The order of the levels of a harmonic trap with a Gaussian plug

In the continuum in three dimensions, H = −½∇² + V(r) (ħ = 1, unit mass), with V(r) = r²/2 + 20e^(−0.5r²). A level's label starts with its number of radial nodes plus one. In what order do the lowest levels come, and how short a proof does each step have?

Bounds are rounded outwards (lower ones down, upper ones up), and each staircase's heights away from the curve that it bounds, sometimes with an extra margin. Gaps between levels come from the printed numbers.

At a fixed energy ε, the reduced radial function obeys w″ = Qw, with Q = ℓ(ℓ + 1)/r² + 2(V − ε). By Sturm's theorem its zeros count the sector's levels below ε, and raising Q can only remove zeros. So a staircase above Q can prove that one level is below ε, and a staircase below Q that the next is above. The table lists consecutive levels from a validated integration, with the running number of states, not counting spin. It then gives the uncertified kinetic energy, the gap to the next level, between the middles of their intervals and relative to the lower one's kinetic energy, a separating ε, and the fewest steps found for the two staircases, with at most 60 each and round radii.

level | E between | states | ⟨T⟩ | gap | ε | steps
1s | 5.1822 and 5.1823 | 1 | 0.576 | 29% | 5.27 | 38 + 35
1p | 5.3499 and 5.3500 | 4 | 0.745 | 44% | 5.5 | 23 + 14
1d | 5.674 and 5.675 | 9 | 1.06 | 44% | 5.9 | 17 + 10
1f | 6.136 and 6.137 | 16 | 1.48 | 39% | 6.4 | 15 + 7
1g | 6.716 and 6.717 | 25 | 1.99 | 34% | 7.1 | 11 + 7
1h | 7.3934 and 7.3935 | 36 | 2.54 | 1.5% | – | none found
2s | 7.4304 and 7.4305 | 37 | 1.62 | 11% | – | none found
2p | 7.603 and 7.604 | 40 | 1.80 | 18% | – | none found
2d | 7.934 and 7.935 | 45 | 2.12 | – | – | –

Two of these pairs of staircases are written out below. On a step of height ±k², let a be k times its length. Then y = w′/w becomes k(y + k tanh a)/(k + y tanh a) for +k², and k(y − k tan a)/(k + y tan a) for −k². w starts at zero, and the last step adds a zero if it's entered with y < −k. A wall is an infinitely high step, which starts w at zero or ends the count. Each row gives the radius where a step ends, its height (proved in interval arithmetic), a, the new y and the zeros so far. The proof itself uses unrounded a and y.

For 1d < 5.9, Q = 6/r² − 11.8 + r² + 40e^(−0.5r²), and a staircase above Q must give at least one zero:
r | height | a | y | zeros
1.1 | wall | – | ∞ | 0
1.5 | 16.22 | 1.611 | 4.362 | 0
1.7 | 6.11 | 0.4944 | 3.039 | 0
1.85 | 2.6 | 0.2419 | 2.364 | 0
2 | 0.61 | 0.1172 | 1.815 | 0
2.1 | −0.88 | 0.09381 | 1.461 | 0
2.2 | −1.61 | 0.1269 | 1.132 | 0
2.35 | −2.16 | 0.2205 | 0.6848 | 0
2.7 | −2.64 | 0.5687 | −0.2786 | 0
2.85 | −2.24 | 0.2245 | −0.6478 | 0
2.95 | −1.89 | 0.1375 | −0.8965 | 0
3.1 | −1.23 | 0.1664 | −1.253 | 0
3.3 | −0.18 | 0.08485 | −1.721 | 0
3.5 | 1.03 | 0.2030 | −2.298 | 0
3.8 | 3.09 | 0.5274 | −3.936 | 0
4.7 | 10.57 | 2.926 | 3.453 | 1
∞ | wall | – | – | 1

For 1f > 5.9, Q = 12/r² − 11.8 + r² + 40e^(−0.5r²), and a staircase below Q must give no zeros:
r | height | a | y | zeros
1.6 | 6.56 | 4.098 | 2.563 | 0
1.85 | 2.35 | 0.3832 | 1.938 | 0
2.05 | 0.14 | 0.07483 | 1.418 | 0
2.25 | −1.19 | 0.2182 | 0.9129 | 0
2.9 | −1.91 | 0.8983 | −0.4497 | 0
3.1 | −1.37 | 0.2341 | −0.8023 | 0
3.3 | −0.62 | 0.1575 | −1.106 | 0
3.6 | 0.36 | 0.1800 | −1.488 | 0
4.3 | 2.14 | 1.024 | −1.670 | 0
∞ | 7.34 | – | k ≈ 2.709 | 0

For 1f < 6.4, Q = 12/r² − 12.8 + r² + 40e^(−0.5r²), and a staircase above Q must give at least one zero:
r | height | a | y | zeros
1.2 | wall | – | ∞ | 0
1.6 | 16.45 | 1.622 | 4.385 | 0
1.8 | 5.57 | 0.4720 | 2.984 | 0
1.95 | 2.06 | 0.2153 | 2.282 | 0
2.1 | 0.14 | 0.05612 | 1.716 | 0
2.25 | −1.25 | 0.1677 | 1.212 | 0
2.4 | −2.18 | 0.2215 | 0.7424 | 0
2.75 | −2.71 | 0.5762 | −0.2530 | 0
2.95 | −2.2 | 0.2966 | −0.7453 | 0
3.1 | −1.61 | 0.1903 | −1.116 | 0
3.3 | −0.63 | 0.1587 | −1.604 | 0
3.5 | 0.52 | 0.1442 | −2.203 | 0
3.8 | 2.51 | 0.4753 | −3.903 | 0
4.7 | 9.84 | 2.823 | 3.347 | 1
∞ | wall | – | – | 1

For 1g > 6.4, Q = 20/r² − 12.8 + r² + 40e^(−0.5r²), and a staircase below Q must give no zeros:
r | height | a | y | zeros
1.75 | 5.44 | 4.082 | 2.334 | 0
2 | 1.61 | 0.3172 | 1.741 | 0
2.25 | −0.61 | 0.1953 | 1.101 | 0
3.1 | −1.74 | 1.121 | −0.5982 | 0
3.4 | −0.79 | 0.2666 | −1.030 | 0
3.8 | 0.61 | 0.3124 | −1.322 | 0
∞ | 3.05 | – | k ≈ 1.746 | 0